Using the spin of an open shell in a 2-RDM bound: 7 electrons in 6 orbitals of the radical cation of silanone

H₂OSi⁺, the radical cation of silanone (SMILES O=[SiH2]). It lies in the yz plane. Bond lengths in Å: O–Si 1.49. We keep 7 electrons in 6 localized ROHF/cc-pVDZ orbitals of the doublet, and freeze the other 16. Filled in the mean field: 1 = σ(O–Si), 2 = sp(O), 3 = px(O). Half filled: 4 = py(O). Empty: 5 = px(Si), 6 = σ*(O–Si).

H = Σ h_pq E_pq + ½ Σ (pq|rs)(E_pq E_rs − δ_qr E_ps), where E_pq = a_p†a_q + b_p†b_q, and a and b annihilate up and down electrons. Our bounds are for this finite model, defined by these rounded integrals, with h_pq = h_qp, (pq|rs) = (qp|rs) = (rs|pq) and all others zero. All energies are in millihartree.
h11 = −5489, h22 = −5136, h33 = −4770, h44 = −4869, h55 = −2478, h66 = −2982, h12 = −334, h16 = −809, h26 = 27, h35 = 686
(11|11) = 884, (11|22) = 595, (11|33) = 686, (11|44) = 700, (11|55) = 372, (11|66) = 536, (22|22) = 906, (22|33) = 678, (22|44) = 708, (22|55) = 308, (22|66) = 410, (33|33) = 704, (33|44) = 657, (33|55) = 344, (33|66) = 452, (44|44) = 753, (44|55) = 326, (44|66) = 455, (55|55) = 371, (55|66) = 343, (66|66) = 411
(12|12) = 18, (13|13) = 98, (14|14) = 96, (15|15) = 11, (16|16) = 104, (23|23) = 78, (24|24) = 86, (25|25) = 16, (26|26) = 15, (34|34) = 34, (35|35) = 58, (36|36) = 26, (45|45) = 5, (46|46) = 22, (56|56) = 28
(11|12) = −14, (11|16) = 164, (11|26) = 17, (11|35) = −97, (22|12) = 39, (22|16) = 130, (22|26) = −37, (22|35) = −148, (33|12) = 30, (33|16) = 133, (33|26) = 3, (33|35) = −127, (44|12) = 35, (44|16) = 148, (44|35) = −121, (55|12) = −8, (55|16) = −2, (55|26) = 21, (55|35) = 9, (66|12) = −10, (66|16) = 54, (66|26) = 16, (66|35) = −31
(12|16) = 11, (12|26) = −1, (12|35) = −18, (13|15) = −13, (13|23) = 50, (13|25) = −26, (13|36) = 16, (13|56) = −34, (14|24) = 54, (14|46) = 26, (15|23) = −14, (15|25) = 3, (15|36) = −15, (15|56) = −5, (16|26) = −11, (16|35) = −59, (23|25) = −33, (23|36) = 11, (23|56) = −11, (24|46) = 14, (25|36) = −2, (25|56) = 11, (26|35) = 9, (34|45) = −11, (36|56) = 7

How cheaply can we narrow the window on the energy E of the lowest doublet, and how much comes from its spin alone? The variational 2-RDM (two-electron reduced density matrix) lower bound, or bootstrap, is a semidefinite program. Its unknowns are the one- and two-body moments (expectation values), and it minimizes ⟨H⟩ under conditions that the true state meets. The moments that it finds, the minimizer, need not be those of any state. They can be taken real, and averaged over spin rotations and the changes of orbitals' signs that leave H unchanged. For an open shell, averaging over rotations makes the program smaller but the bound weaker. We start with the sum rules ⟨N⟩ = 7, ⟨E_pq N⟩ = 7⟨E_pq⟩ and ⟨S²⟩ = ¾, and with ⟨O†O⟩ ≥ 0 for every O that removes two electrons (the P condition), adds two (Q) or moves one (G). Our plan from the start is to take the state with Sz = S in place of the average over rotations. In the first step we compare that with some cheap conditions, and then we set a target for the gap. At each later step we try further conditions, going on to larger ones, up to a limit, if none gains much. We shortlist them by their results, and from that list keep the cheapest that meets the target, or else the cheapest that gains at least two thirds as much as the best.

For orbital 1, say, α1 = a1†a1, β1 = b1†b1, α1′ = 1 − α1, n1 = E11, m1 = 2 − n1, q1 = n1 − 1, S1 is its spin, and z1, s1 and d1 project on zero, single and double occupation. A configuration lists the number of electrons in each orbital. The upper bound comes from a trial state, here the lowest doublet eigenvector, at −21820.269. Its main configurations, with their weights rounded down, are 222100 98.4%, 221110 0.41%, 121111 0.38%, 220120 0.29%, 022102 0.16%, 122101 0.07%. Numbers are computed in floating point unless they are called proved. Proved bounds are rounded outwards. Unproved energies and gains can be off by 1 in their last digit, as we round them so that they add up. Working uses the printed numbers, an expectation value given without working uses the unrounded moments, and a 0 may be a small number rounded.

Step 1. P, Q and G give −21823.014, which leaves a gap of 2.745. We show a few of the moments, rounded, in units of 10⁻⁴. We mostly pick ones that differ a lot from the trial state's, or that a test below depends on.
moment | meaning | trial state | minimizer
d6 | σ*(O–Si) doubly occupied | 24 | 37
q4 | excess electrons in py(O) | 0 | 62
s4 | py(O) singly occupied | 10000 | 9936
m1n6 | holes in σ(O–Si) times electrons in σ*(O–Si) | 121 | 157
S1·S3 | spin correlation of σ(O–Si) and px(O) | −11 | −26
E61 | an electron from σ(O–Si) to σ*(O–Si) | −46 | −64
E63² | a pair from px(O) to σ*(O–Si) | −358 | −627
Against the trial state, the minimizer changes the terms of H that move no electrons by +3.88. Among the others, it saves most on moving an electron from σ(O–Si) to σ*(O–Si) (−1.58), then a pair from σ(O–Si) to σ*(O–Si) (−0.90), then two electrons from σ(O–Si) and px(O) to px(Si) and σ*(O–Si) (−0.84).

In this step we search separately for inequalities that involve the total spin, and reserve up to two numbered tests for them, even if other kinds of test promise more. To find the other numbered tests, we scan thousands of simple inequalities and equations at the minimizer, and pick a few that it breaks, favouring short ones with a large estimated gain.

(1) Let T = S1 + S6, the spin of σ(O–Si) and σ*(O–Si), and R = S − T. They must couple to spin ½, so T·S = ½(S² + T² − R²) is 0 if T² = 0, and otherwise has these ranges: T² = ¾, −¼ to ¾; T² = 2, −½ to 1. So T² + 3 T·S ≥ 0.
⟨T²⟩ = ⟨¾ s1 + ¾ s6 + 2 S1·S6⟩ = ¾(51) + ¾(36) + 2(−25) = 15.25
⟨T·R⟩ = ⟨S1·S2 + S1·S3 + S1·S4 + S1·S5 + S2·S6 + S3·S6 + S4·S6 + S5·S6⟩ = −5 + (−26) + 1 + 9 + (−5) + 9 + (−6) + (−13) = −36
With T·S = T² + T·R, ⟨T² + 3 T·S⟩ = ⟨4 T² + 3 T·R⟩ = 4(15.25) + 3(−36) = −47, which is impossible. The trial state gives 50. Mixing in 47/97 ≈ 48% of the trial state would repair it, so alone it can close at most that much of the gap.

Erdahl's T2 condition is ⟨O†O + OO†⟩ ≥ 0 for any sum O of products of a creator followed by two annihilators. The three-body terms cancel. T2′ extends T2 by letting each of its two squares add its own single annihilators, on any of the same orbitals, to O.
(2) This tests the amplitude for moving a pair from px(O) to σ*(O–Si) with the T2′ operators u = m1a3, v = n6a3 and w = E36a6, writing (u,v) for ⟨u†v + vu†⟩.
(u,u) = ⟨m1 + 2 z1⟩ = 99 + 2(24) = 147
(v,v) = ⟨n6 + 2 d6⟩ = 109 + 2(37) = 183
(w,w) = ⟨1 − ½ m3 − n6 + d6 + ½ m3n6⟩ = 10000 − ½(216) − 109 + 37 + ½(95) = 9867.5
(u,v) = ⟨m1n6⟩ = 157
(u,w) = 0
(v,w) = ⟨−E63²⟩ = 627
For O = 20u − 19v + w, (O,O) = 400(147) + 361(183) + 9867.5 − 760(157) + 40(0) − 38(627) = −8415.5, which is impossible. The trial state gives 6168.

(3) An odd number of electrons in sp(O) and σ*(O–Si) leaves a net spin. With Y = 2 m1 + m2 − n6 − 1 and T = S2 + S6, Y + 2Tz is odd, so its square is at least 1, and averaging over rotations gives 3Y² + 4T² ≥ 3.
⟨Y²⟩ = ⟨1 − m2 + 3 n6 + 8 z1 + 2 z2 + 2 d6 + 4 m1m2 − 4 m1n6 − 2 m2n6⟩ = 10000 − 33 + 3(109) + 8(24) + 2(5) + 2(37) + 4(10) − 4(157) − 2(26) = 9930
⟨T²⟩ = ⟨¾ s2 + ¾ s6 + 2 S2·S6⟩ = ¾(23) + ¾(36) + 2(−5) ≈ 34
⟨3Y² + 4T² − 3⟩ = 3(9930) + 4(34) − 30000 = −74, which is impossible. The trial state gives 89.

Braces limit O to some orbitals. Three sets in braces give the orbitals for each of O's three factors. Doublet or quartet limits O to that spin.
A condition's cost is its number of Lagrange multipliers: one for an equation or inequality, and r(r + 1)/2 for each spin block with r rows, which makes 2034 for P, Q and G. Its least eigenvalue is that of its matrix at the current minimizer, in the moments' units, with a row for each distinct product of operators. Its gain is the rise in the bound when we add it and solve again.
Instead of averaging over rotations, we can take the member |ψ⟩ of the multiplet with Sz = S. Its up and down moments are then separate unknowns, the sum rules say that N↑ − 4, N↓ − 3 and S₊ = Σ a_p†b_p annihilate it, and each block has one change in Sz instead of one spin.
To search for good orbitals for a type of condition, we estimate the gains of many choices, solve with up to three of the most promising, and list the best. Other candidates may just take the orbitals of a numbered test. In all we solve with 16 conditions, and list 10.
condition | cost | least eigenvalue | gain
(1) alone | 1 | – | 0.061
(1) for every choice of orbitals | 15 | – | 0.061
(3) for every choice of orbitals | 60 | – | 0.021
(2) for every choice of orbitals | 120 | – | 0.146
T2 on {1,4,6} | 423 | −21 | 0.452
T2′ on {1,3,6}†{1,6}{3,6} | 423 | −11 | 0.262
doublet T2 on {1,2,6}†{4}{1,2,3,5,6} | 465 | −28 | 1.189
quartet T2 on {1,3,5,6}†{1,3,5,6}{2,3,5,6} | 820 | −14 | 0.877
quartet T2 on {1,2,3,5,6} | 1275 | −14 | 1.000
P, Q and G for Sz = S | 5772 | – | 2.231
Taking Sz = S gains most in this table, but we put a low cap on the others' cost. Adding all of T1 instead, as defined below, would gain 2.202 at a cost of 2695. As planned, we take Sz = S from now on, and the gap falls to 0.514. We set a target of 0.05.

Step 2. The unit is now 10⁻⁵.
moment | meaning | trial state | minimizer
s4 | py(O) singly occupied | 100000 | 99813
q4n6 | excess electrons in py(O) times electrons in σ*(O–Si) | 0 | 121
α3 − β3 | spin density of px(O) | 412 | 574
α4 − β4 | spin density of py(O) | 99628 | 99423
E61² | a pair from σ(O–Si) to σ*(O–Si) | −8093 | −8486

T1 is like T2, but for products of three annihilators. The negative eigenvalues of the whole T1 matrix, over spin orbitals, add up to −885 in those units, with most weight on products of the orbitals 136 (14%), 156 (8%), 116 (7%) and 356 (7%). Those of T2 add up to −4352, led by 3†16 (5%), 6†16 (5%), 5†16 (5%) and 6†36 (4%).

(4) X = β1′ + α4 − β6 takes integer values, so X(X − 1) ≥ 0.
⟨½X(X − 1)⟩ = ⟨β6 + β1′α4 − β1′β6 − α4β6⟩ = 514 + 430 − 450 − 511 = −17, which is impossible. The trial state gives 12.2. So alone it can close at most 17/29.2 ≈ 58% of the gap.

(5) In a doublet, the spins of py(O) and px(Si) are correlated equally along every axis, since 3 S4z S5z − S4·S5 has spin 2, which can't couple ½ to ½.
⟨3 S4z S5z − S4·S5⟩ = ⟨½ α4α5 − ½ β4α5 − ½ α4β5 + a4†b5†b4a5 + ½ β4β5⟩ = ½(564) − ½(263) − ½(860) + 217 + ½(3) = −61, which is impossible.

We can ask that a few orbitals have a positive reduced density matrix, with only the electron numbers and spins that the other orbitals can complete. Its higher moments are new unknowns, shared with any other condition on those orbitals. Spin-resolved P, Q and G count only the part of O|ψ⟩ whose spin equals its Sz = M ≥ 0. With O′ = [S₊, O] and O″ = [S₊, O′], its squared norm is ⟨O†O⟩ − ⟨O′†O′⟩/(2M + 2) + ⟨O″†O″⟩/(2(2M + 2)(2M + 3)). The quadrupole sum rules say that all two-body operators of spin 2 have zero expectation in a doublet.
We solve with 14 conditions, and list 11.
condition | cost | least eigenvalue | gain
(4) alone | 1 | – | 0.012
(4) for every choice of orbitals | 60 | – | 0.012
T1 on {1,3,6} | 92 | −28 | 0.017
quadrupole sum rules | 120 | – | 0.125
density matrix of {1,3,6} | 218 | – | 0.039
T2′ on {4}†{1,6}{1,2,6} | 392 | −30 | 0.059
density matrices of {1,2,6}, {1,3,6} and {1,4,6} | 654 | – | 0.198
spin-resolved P | 786 | −16 | 0.015
spin-resolved Q | 786 | −26 | 0.053
T2 on {3,4,5}†{1,6}{1,2,6} | 1212 | −30 | 0.066
spin-resolved G | 3294 | −69 | 0.151
We keep the density matrices of {1,2,6}, {1,3,6} and {1,4,6}, and the gap falls to 0.316.

Step 3.
moment | meaning | trial state | minimizer
q4 | excess electrons in py(O) | 0 | 115
s4 | py(O) singly occupied | 100000 | 99884
α3 − β3 | spin density of px(O) | 412 | 508
α4 − β4 | spin density of py(O) | 99628 | 99498
E51E63 | electrons from σ(O–Si) to px(Si) and from px(O) to σ*(O–Si) | −2844 | −2527

The negative eigenvalues of T1 add up to −428, led by 356 (10%), 136 (8%), 156 (7%) and 256 (7%). Those of T2 add up to −2133, led by 5†16 (4%), 6†16 (4%), 3†16 (3%) and 1†35 (3%).

(6) In a doublet, the spins of σ(O–Si) and σ*(O–Si) are correlated equally along every axis, since 3 S1z S6z − S1·S6 has spin 2, which can't couple ½ to ½.
⟨3 S1z S6z − S1·S6⟩ = ⟨−½ α1′α6 + ½ β1′α6 + ½ α1′β6 + a1†b6†b1a6 − ½ β1′β6⟩ = −½(383) + ½(255) + ½(203) + 169 − ½(424) = −5.5, which is impossible.

A triangle inequality says that the probabilities of an occupation pattern on three spin orbitals and of its opposite have a nonnegative sum.
We solve with 21 conditions, and list 12. From a long list like this one we also drop some at random, but never the best of all.
condition | cost | least eigenvalue | gain
quadrupole sum rules | 120 | – | 0.066
T1 on {1,3,5,6} | 620 | −21 | 0.029
spin-resolved P | 786 | −5.7 | 0.003
spin-resolved Q | 786 | −19 | 0.019
T2′ on {1,2,3}†{3}{5,6} | 854 | −14 | 0.004
all triangle inequalities | 880 | 3.9 | 0.000
T2 on {1,3}†{3,5}{1,3,6} | 1166 | −11 | 0.004
T2 on {1,2,6}†{1,6}{3,5} | 1488 | −15 | 0.023
T2′ on {1,2,3} | 1896 | 2.1 | 0.000
T2 on {1,2,3,5}†{1,3}{5,6} | 2624 | −19 | 0.010
T1 on {1,2,3,5,6} | 2660 | −31 | 0.189
spin-resolved G | 3294 | −28 | 0.052
We keep T1 on {1,2,3,5,6}, and the gap falls to 0.127.

Step 4.
moment | meaning | trial state | minimizer
q4 | excess electrons in py(O) | 0 | 29
s4 | py(O) singly occupied | 100000 | 99970
α3 − β3 | spin density of px(O) | 412 | 431
α4 − β4 | spin density of py(O) | 99628 | 99593
E51E63 | electrons from σ(O–Si) to px(Si) and from px(O) to σ*(O–Si) | −2844 | −2713
Against the trial state, the minimizer changes the terms of H that move no electrons by +0.388. Among the others, it saves most on moving two electrons from σ(O–Si) and px(O) to px(Si) and σ*(O–Si) (−0.129), then a pair from σ(O–Si) to σ*(O–Si) (−0.101), then an electron from σ(O–Si) to sp(O) (−0.064).

The negative eigenvalues of T1 add up to −27, led by 146 (35%), 345 (6%), 335 (5%) and 446 (5%). Those of T2 add up to −353, led by 6†16 (5%), 3†15 (4%), 3†16 (3%) and 6†36 (3%).

(7) In a doublet, the spins of px(O) and px(Si) are correlated equally along every axis, since S3·S5 − 3 S3z S5z has spin 2, which can't couple ½ to ½.
⟨S3·S5 − 3 S3z S5z⟩ = ⟨½ α3′α5 − ½ β3′α5 − ½ α3′β5 − a3†b5†b3a5 + ½ β3′β5⟩ = ½(535) − ½(469) − ½(325) − 281 + ½(815) = −3, which is impossible.

We solve with 17 conditions, and list 12.
condition | cost | least eigenvalue | gain
quadrupole sum rules | 120 | – | 0.016
T1 on {1,2,4,6} | 620 | −4.2 | 0.001
spin-resolved Q | 786 | −1.6 | 0.003
spin-resolved P | 786 | −0.03 | 0.000
all triangle inequalities | 880 | −0.91 | 0.000
T2′ on {1,2,4} | 1896 | −1.2 | 0.000
T1 on {1,2,4,5,6} | 2660 | −6.9 | 0.002
spin-resolved G | 3294 | −4.6 | 0.010
T2 on {1,3,5,6}†{1,5,6}{1,3,5,6} | 7740 | −1.4 | 0.001
all of T1 | 8610 | −7.2 | 0.005
T2 on {1,2,3,5,6}†{1,3,5,6}{1,3,5,6} | 13140 | −3.5 | 0.006
T2′ on {1,3,5,6}†{1,5,6}{1,2,3,5,6} | 18362 | −9.0 | 0.044
We keep T2′ on {1,3,5,6}†{1,5,6}{1,2,3,5,6}, and the gap falls to 0.083.

Step 5.
moment | meaning | trial state | minimizer
q4 | excess electrons in py(O) | 0 | 19
s4 | py(O) singly occupied | 100000 | 99980
α3 − β3 | spin density of px(O) | 412 | 423
α4 − β4 | spin density of py(O) | 99628 | 99607
E61² | a pair from σ(O–Si) to σ*(O–Si) | −8093 | −8164

The negative eigenvalues of T1 add up to −9, led by 146 (24%), 345 (15%), 335 (7%) and 344 (7%). Those of T2 add up to −188, led by 4†24 (5%), 6†16 (5%), 2†13 (4%) and 3†25 (3%).

We solve with 13 conditions, and list 11.
condition | cost | least eigenvalue | gain
quadrupole sum rules | 120 | – | 0.013
density matrix of {1,2,4} | 218 | – | 0.000
spin-resolved P | 786 | −0.09 | 0.000
spin-resolved Q | 786 | −1.7 | 0.002
density matrices of {1,2,3}, {1,2,4}, {1,2,5} and {1,3,4} | 872 | – | 0.000
T1 on {1,2,4,5,6} | 2660 | −2.0 | 0.000
spin-resolved G | 3294 | −6.0 | 0.006
all of T1 | 8610 | −2.4 | 0.002
T2′ on {1,2,6}†{1,2,3,5,6}{1,2,3,5,6} | 14270 | −1.9 | 0.004
T2′ on {2,3,4,6}†{1,2,3,4,6}{1,2,3,5,6} | 47132 | −5.0 | 0.014
T2 on {1,2,3,4,5,6}†{1,2,3,5,6}{1,2,3,5,6} | 47970 | −6.5 | 0.047
We keep T2 on {1,2,3,4,5,6}†{1,2,3,5,6}{1,2,3,5,6}, and the gap falls to 0.036.

That meets the target. All three spin-resolved conditions and the quadrupole sum rules, in place of our additions, would leave 0.279. Leaving out each addition in turn would lose 0.002, 0.010, 0.003 and 0.047. So T2′ on {1,3,5,6}†{1,5,6}{1,2,3,5,6}, the costliest that the target can spare, could now be dropped, which would save 18362 and leave a gap of 0.039. For comparison, P, Q and G for Sz = S would leave 0.129 with all of T1 at a cost of 8610, or 0.004 with all of T2′ at a cost of 109632.

For the conditions that we kept, the Lagrange multipliers write H as a constant plus terms with nonnegative expectation values (a sum-of-squares certificate, too long to print). Rounding them and the trial state, checking in exact arithmetic and rounding the result outwards proves −21820.306 ≤ E ≤ −21820.269.
Evaluating the certificate in the trial state shows where the remaining gap is, rounded so as to add up: 0.002 in Q, 0.012 in G, 0.003 in T1 on {1,2,3,5,6}, 0.005 in T2′ on {1,3,5,6}†{1,5,6}{1,2,3,5,6} and 0.014 in T2 on {1,2,3,4,5,6}†{1,2,3,5,6}{1,2,3,5,6}. The other conditions have under 0.001 each.